An off-centre donor in a flat parabolic dot

The confinement has ω_x = 0.25 and ω_y = 0.25. In effective atomic units and without spin, H = ½p² + 0.03125(x − 3)² + 0.03125y² − 1/r. Enclose E, the lowest level with even parity under y → −y, in the 2D continuum.

Bounds, including intermediate ones, are rounded outwards (lower ones down, upper ones up), and each ε up to which W ≥ 0 is proved is rounded down. Gaps and percentages come from the printed numbers.

Expanded, H = H₀ − 1/r with H₀ = ½p² + 0.03125r² − 0.1875x + 9/32. Its normal modes have Ω = 0.25 along x; Ω = 0.25 along y. So its spectrum in the sector starts at E₀ = 0.25.

Dropping the harmonic terms leaves the Coulomb level n = 1/2, so E ≥ −2. Giving 0.498p² to the attraction puts its level n = 1/2 at −2/0.996. Then H₀ − 0.498p² starts at 0.25·√0.004 ≥ 0.015. Together, E ≥ −1.994. From above, the trial function e^(−λr) with n, abs(m) = 1/2, 0 has ⟨H⟩ = 0.5λ² − 2λ + 9/32 + (3/64)/λ², and λ = 2 gives E ≤ −1.707.

To prove E ≥ ε, show that H − ε has no negative eigenvalue. For a share t of the kinetic energy, write H − ε = [t(p² + λ²)/2 − 1/r] + W. The bracket is diagonal in the Sturmians, which are Coulomb functions with the common exponent λ and ⟨1/r⟩ = 1. Its entries are tλn − 1, with n = radial nodes + |m| + ½, so only the first few are negative. If W ≥ 0, then W ≥ WP(PWP)⁻¹PW for any projector P (Aronszajn), and with P on a few Sturmians that leaves a finite matrix. For one function φ, with w = ⟨s, Wφ⟩ on each Sturmian s, the determinant changes sign, so that one negative eigenvalue is lifted, if ⟨φ, Wφ⟩ + Σw²/(tλn − 1) < 0. Sturmians left out of a table have w = 0.

Take t = 0.89, λ = 2 and ε = −1.712. Then H₀ − 0.445p² starts at 0.25·√0.11 ≥ 0.082915. That is at least ε + tλ²/2 = 0.068, so W ≥ 0. For the single Sturmian φ with n, abs(m) = 1/2, 0,
  Wφ = [0.11/r − 0.00675 + 0.03125r² − 0.1875x]φ.
The table has each operator's element between s and φ at λ = 1. By scaling, w is their sum with the weights −0.00675/2 = −0.003375, 0.03125/2³ = 0.00390625 and −0.1875/2² = −0.046875, plus 0.11 for s = φ.
s (n, abs(m)) | overlap | r² | x | w | tλn − 1 | w²/(tλn − 1)
1/2, 0 | 1/2 | 3/4 | 0 | 0.11124 | −0.11 | −0.11249
3/2, 0 | −1/2 | −9/4 | 0 | −0.0071016 | 1.67 | 3.02e-5
3/2, 1 | 0 | 0 | 3/4 | −0.035156 | 1.67 | 7.40e-4
5/2, 0 | 0 | 9/4 | 0 | 0.0087891 | 3.45 | 2.24e-5
5/2, 1 | 0 | 0 | −√3/4 | 0.020297 | 3.45 | 1.19e-4
7/2, 0 | 0 | −3/4 | 0 | −0.0029297 | 5.23 | 1.64e-6
The last column and ⟨φ, Wφ⟩ = 0.11124 add up to −3.4e-4 < 0. That lifts the bracket's only negative entry, so E ≥ −1.712.

Now P takes all Sturmians with n ≤ N. The upper bound is Rayleigh–Ritz's in the same shells, with its own λ, and both are checked in interval arithmetic.
N | functions | λ | t | lower | upper | gap/binding | seconds, given λ
1/2 | 1 | 2 | 0.89 | −1.71065 | −1.7070 | 0.0019 | 0.03
3/2 | 3 | 1.8 | 0.99997 | −1.709928 | −1.70972 | 1.1e-4 | 0.03
5/2 | 6 | 2.1 | 0.82 | −1.7099169 | −1.7099116 | 2.7e-6 | 0.03
9/2 | 15 | 2.1 | 0.82 | −1.709915803 | −1.709915790 | 6.6e-9 | 0.02
The binding energy obeys 1.959915790 ≤ E₀ − E ≤ 1.959915803, and relative gaps use its lower end. The earlier lower bounds fall short of the best upper one by 15% (free atom), 14% (shared kinetic energy) and 0.11% (one-function projection). For a host like GaN (mass 0.22, permittivity 9.5) the energy unit is 66.3 meV, so this level lies about 130 meV below E₀.

Perturbation theory from −2 adds 75/256 at first order, and −1.516e-4 (|m| = 0) and −0.002884 (|m| = 1) at second order. Its total, −1.710067, is below the best lower bound by 0.0077% of the binding energy.

At N = 3/2 and λ = 1.8, a small t leaves more Sturmians with tλn < 1, and a large t makes W ≥ 0 fail sooner:
t | 1/(tλ) | W ≥ 0 is proved up to ε = | lower
0.1 | 5.56 | 0.075 | none found
0.2 | 2.78 | −0.101 | none found
0.5 | 1.11 | −0.634 | −1.71030
0.99997 | 0.556 | −1.619 | −1.709928
0.99998 | 0.556 | −1.619 | −1.709928

The best Ritz function's moments (uncertified), with the first trial's in brackets, are ⟨1/r⟩ ≈ 4.01 (4.00), ⟨x²⟩ ≈ 0.187 (0.188), ⟨y²⟩ ≈ 0.184 (0.188) and ⟨x⟩ ≈ 0.0295 (0). The weights of abs(m) = 0 and 1 are 0.9987 and 0.0013.

Other levels, bounded the same way:
sector | level | lower | upper | level − E ≥ | ≤
odd in y | 1 | 0.1385 | 0.1386 | 1.8484 | 1.8486

Varying the offset, which leaves E₀ the same:
offset | binding at least | at most
0.3 | 2.2356 | 2.2357
1.8 | 2.1381 | 2.1382
3 | 1.9599 | 1.9600
3.9 | 1.7677 | 1.7678